Classical Heisenberg spins on the honeycomb lattice, with J₁, J₃, J₄, J₅ and J₆

The infinite honeycomb lattice consists of the integer points (x, y) with x − y not divisible by 3, with metric R² = x² + xy + y². Each site has a classical unit vector S in three dimensions, and H = Σ J Sᵢ·Sⱼ, counting each pair once, with couplings labelled by symmetry class.

class | R² | example | pairs per site
1 | 1 | (1,0) to (0,1) | 3/2
3 | 4 | (−1,0) to (1,0) | 3/2
4 | 7 | (−2,0) to (0,1) | 3
5 | 9 | (−2,0) to (1,0) | 3
6 | 12 | (−2,0) to (0,2) | 3

Bound the ground-state energy per site, E₀, for (J₁, J₃, J₄, J₅, J₆) = (20, 8, 6, 1, −5), (−4, −1, 1, −1, −1), (10, 10, −9, 9, −2) and (−8, 3, 3, 1, −3).

Decimal bounds are rounded outwards (lower ones down, upper ones up). Gaps come from the printed bounds.

The Luttinger–Tisza method relaxes |S| = 1 on every site to ⟨|S|²⟩ = 1 on average. The energy is then a quadratic form in Fourier modes, so E₀ ≥ min λ(k), where λ is the lowest eigenvalue of Λ = ½ Σ J e^(ik·r), summed over the separations r from one sublattice to another. Here k·r = ux + vy, and the sublattices are those of (0,1) and (1,0). The nonzero upper entries are
Λ₁₁ = Λ₂₂ = J₅(cos 3u + cos(3u−3v) + cos 3v) + J₆(cos(4u−2v) + cos(2u+2v) + cos(2u−4v))
Λ₁₂ = (1/2)J₁(e^(i(u−v)) + e^(iv) + e^(−iu)) + (1/2)J₃(e^(2iu) + e^(−2iv) + e^(i(−2u+2v))) + (1/2)J₄(e^(i(3u−2v)) + e^(i(2u−3v)) + e^(i(u+2v)) + e^(i(−u+3v)) + e^(i(−2u−v)) + e^(i(−3u+v)))

Symmetric points of the zone, with some exact eigenvalues, are:
k₁ = (0°, 0°): (6J₅ + 6J₆ − 3J₁ − 3J₃ − 6J₄)/2, (3J₁ + 3J₃ + 6J₄ + 6J₅ + 6J₆)/2
k₂ = (120°, 0°): (6J₅ − 3J₆)/2 (×2)
k₃ = (120°, 60°): (3J₃ + 6J₆ − J₁ − 2J₄ − 2J₅)/2, (J₁ − 3J₃ + 2J₄ − 2J₅ + 6J₆)/2

For (20, 8, 6, 1, −5), in terms of each class's mean C = ⟨Sᵢ·Sⱼ⟩, the energy per site is E = 30C₁ + 12C₃ + 18C₄ + 3C₅ − 15C₆ ≥ −78. A squared sum of the spins a, b, c, … of a cluster is never negative, and averaging it over the cluster's symmetry images constrains these means. Brackets give the classes of its pairs. Elaborate squares can do better than simple ones, but are listed only where they match the best bound from λ.
On the triangle a (−1,0), b (2,0), c (0,2) [bc in class 3; ac in 4; ab in 5], ⟨|a + b + 2c|²⟩ = 6 + 4C₃ + 4C₄ + 2C₅, so L₁ = 3 + 2C₃ + 2C₄ + C₅ ≥ 0. So E + 72 = 3L₁ + 30(1 + C₁) + 6(1 + C₃) + 12(1 + C₄) + 15(1 − C₆) ≥ 0.
In floating point, λ = −72, 21/2, −20 at the symmetric points. The least found is −72, at k₁.
Collinear spins at azimuth k·r + φ on the site at r (one φ for each sublattice), with k = (0°, 0°), φ = (0°, 180°), all at polar angle 90° (as whenever none is given), have C = (−1, −1, −1, 1, 1) and E = −72. So E₀ = −72. Relative to the size of the upper bound, the gaps were 8.3% (bonds) and 0 (squares). The lower bound used only ⟨|S|²⟩ = 1, so it holds for every mode. The uniform mode has eigenvalue 48, so at magnetization M, E ≥ −72 + 120M², and a field h ≥ 240, which adds −hM, saturates the spins.

For (−4, −1, 1, −1, −1), E = −6C₁ − (3/2)C₃ + 3C₄ − 3C₅ − 3C₆ ≥ −33/2.
On the triangle a (0,−2), b (1,0), c (2,0) [bc in 1; ab in 4; ac in 6], ⟨|a + b − 2c|²⟩ = 6 − 4C₁ + 2C₄ − 4C₆, so L₂ = 3 − 2C₁ + C₄ − 2C₆ ≥ 0.
On (−2,0), (1,0), (0,1) [bc in 1; ac in 4; ab in 5], ⟨|a − 2b + c|²⟩ = 6 − 4C₁ + 2C₄ − 4C₅, so L₃ = 3 − 2C₁ + C₄ − 2C₅ ≥ 0. So E + 21/2 = (3/2)L₂ + (3/2)L₃ + (3/2)(1 − C₃) ≥ 0.
Here λ = −21/2, −3/2, −5/2 at the symmetric points. The least found is −21/2, at k₁.
Collinear spins with k = (0°, 0°), φ = (0°, 0°) have C = (1, 1, 1, 1, 1) and E = −21/2. So E₀ = −21/2. The gaps were 57% (bonds) and 0 (squares).

For (10, 10, −9, 9, −2), E = 15C₁ + 15C₃ − 27C₄ + 27C₅ − 6C₆ ≥ −90.
On a (0,−2), b (1,0), c (2,0), d (−2,2) [bc in 1; ab, bd in 4; ac, ad, cd in 6], L₄ = ⟨|b + 2c − a − d|²⟩ = 7 + 4C₁ − 4C₄ − 6C₆ ≥ 0.
On a (1,0), b (2,0), c (−1,1), d (0,2), e (1,2) [ab, de in 1; ac, ad, be, cd in a further class 2, with R² = 3; ae, bd in 3; bc, ce in 4], L₅ = ⟨|a + b − c + d + e|²⟩ = 5 + 4C₁ + 4C₃ − 4C₄ ≥ 0.
On the sites of L₄, ⟨|b + c − a − d|²⟩ = 4 + 2C₁ − 4C₄ − 2C₆, so L₆ = 2 + C₁ − 2C₄ − C₆ ≥ 0.
On (0,1), (3,1), (0,4) [all pairs in class 5], ⟨|a + b + c|²⟩ = 3 + 6C₅, so L₇ = 1 + 2C₅ ≥ 0.
On a (1,−1), b (−1,0), c (2,0), d (0,2) [ab, ac in 2; cd in 3; ad, bd in 4; bc in 5], L₈ = ⟨|c + 2d − a − b|²⟩ = 7 + 4C₃ − 8C₄ − 2C₅ ≥ 0. So E + 897/20 = (3/5)L₄ + (51/20)L₅ + (12/5)L₆ + (147/10)L₇ + (6/5)L₈ ≥ 0.
Here λ = 18, 30, −34 at the symmetric points. The least found is −38.2865, at k = (86.6°, 43.3°). A grid of N steps along each reciprocal period misses at most B(2π/N)²/8, where B sums bounds on Λ's second derivatives in those phases. With B = 772/3, the grids N = 8, 64, 8192 (refined only where needed, in interval arithmetic) have the least λ = −38.1645, −38.2849, −38.28647, and so prove E₀ ≥ −58.1, −38.60, −38.2865.
Coplanar spins with k = (86.6°, 43.3°), φ = (0°, −122.5°) have C = (−0.166337, −0.371388, 0.584781, −0.486661, 0.215277) and E ≤ −38.2864. So −38.2865 ≤ E₀ ≤ −38.2864. The gaps were 135% (bonds), 17% (squares) and 0.00026% (Luttinger–Tisza, all from the grid and rounding).

For (−8, 3, 3, 1, −3), E = −12C₁ + (9/2)C₃ + 9C₄ + 3C₅ − 9C₆ ≥ −75/2.
On a (−1,0), b (1,0), c (2,0), d (0,2), e (1,2) [bc, de in 1; bd, ce in 2; ab, be, cd in 3; ad in 4; ac in 5; ae in 6], ⟨|2a + b + c + d − e|²⟩ = 8 + 4C₃ + 4C₄ + 4C₅ − 4C₆, so L₉ = 2 + C₃ + C₄ + C₅ − C₆ ≥ 0.
On a (1,0), b (4,0), c (0,1), d (1,2), e (2,3) [ac in 1; cd, de in 2; ad in 3; bd, be in 4; ab in 5; ce in 6; ae, bc in a further class 7, with R² = 13], L₁₀ = ⟨|a + b − c + d + e|²⟩ = 5 − 2C₁ + 2C₃ + 4C₄ + 2C₅ − 2C₆ ≥ 0.
On a (0,−1), b (−2,0), c (−1,0), d (1,0), e (0,1), f (0,2) [ac, bc, de, ef in 1; ab, ad, ce, df in 2; ae, cd in 3; be, cf in 4; af, bd in 5; bf in 6], ⟨|c + d + f − a − b − e|²⟩ = 6 − 8C₁ + 4C₃ + 4C₄ − 4C₅ − 2C₆, so L₁₁ = 3 − 4C₁ + 2C₃ + 2C₄ − 2C₅ − C₆ ≥ 0.
On the sites of L₄, L₁₂ = ⟨|a + b − 2c + d|²⟩ = 7 − 4C₁ + 4C₄ − 6C₆ ≥ 0. So E + 283/16 = 3L₇ + (1/2)L₉ + (1/8)L₁₀ + (15/8)L₁₁ + (17/16)L₁₂ ≥ 0.
Here λ = −15/2, 15/2, −31/2 at the symmetric points. The least found is −15.8151, at k = (52.7°, −52.7°). With B = 304/3, the grids N = 8, 64, 8192 have the least λ = −31/2, −15.8143, −15.8151, and so prove E₀ ≥ −23.4, −15.94, −15.8152.
Coplanar spins with k = (52.7°, −52.7°), φ = (0°, 18.6°) have C = (0.36564, −0.69860, 0.02009, −0.37797, 0.81451) and E ≤ −15.8150. So −15.8152 ≤ E₀ ≤ −15.8150. The gaps were 137% (bonds), 12% (squares) and 0.0013% (Luttinger–Tisza, all from the grid and rounding).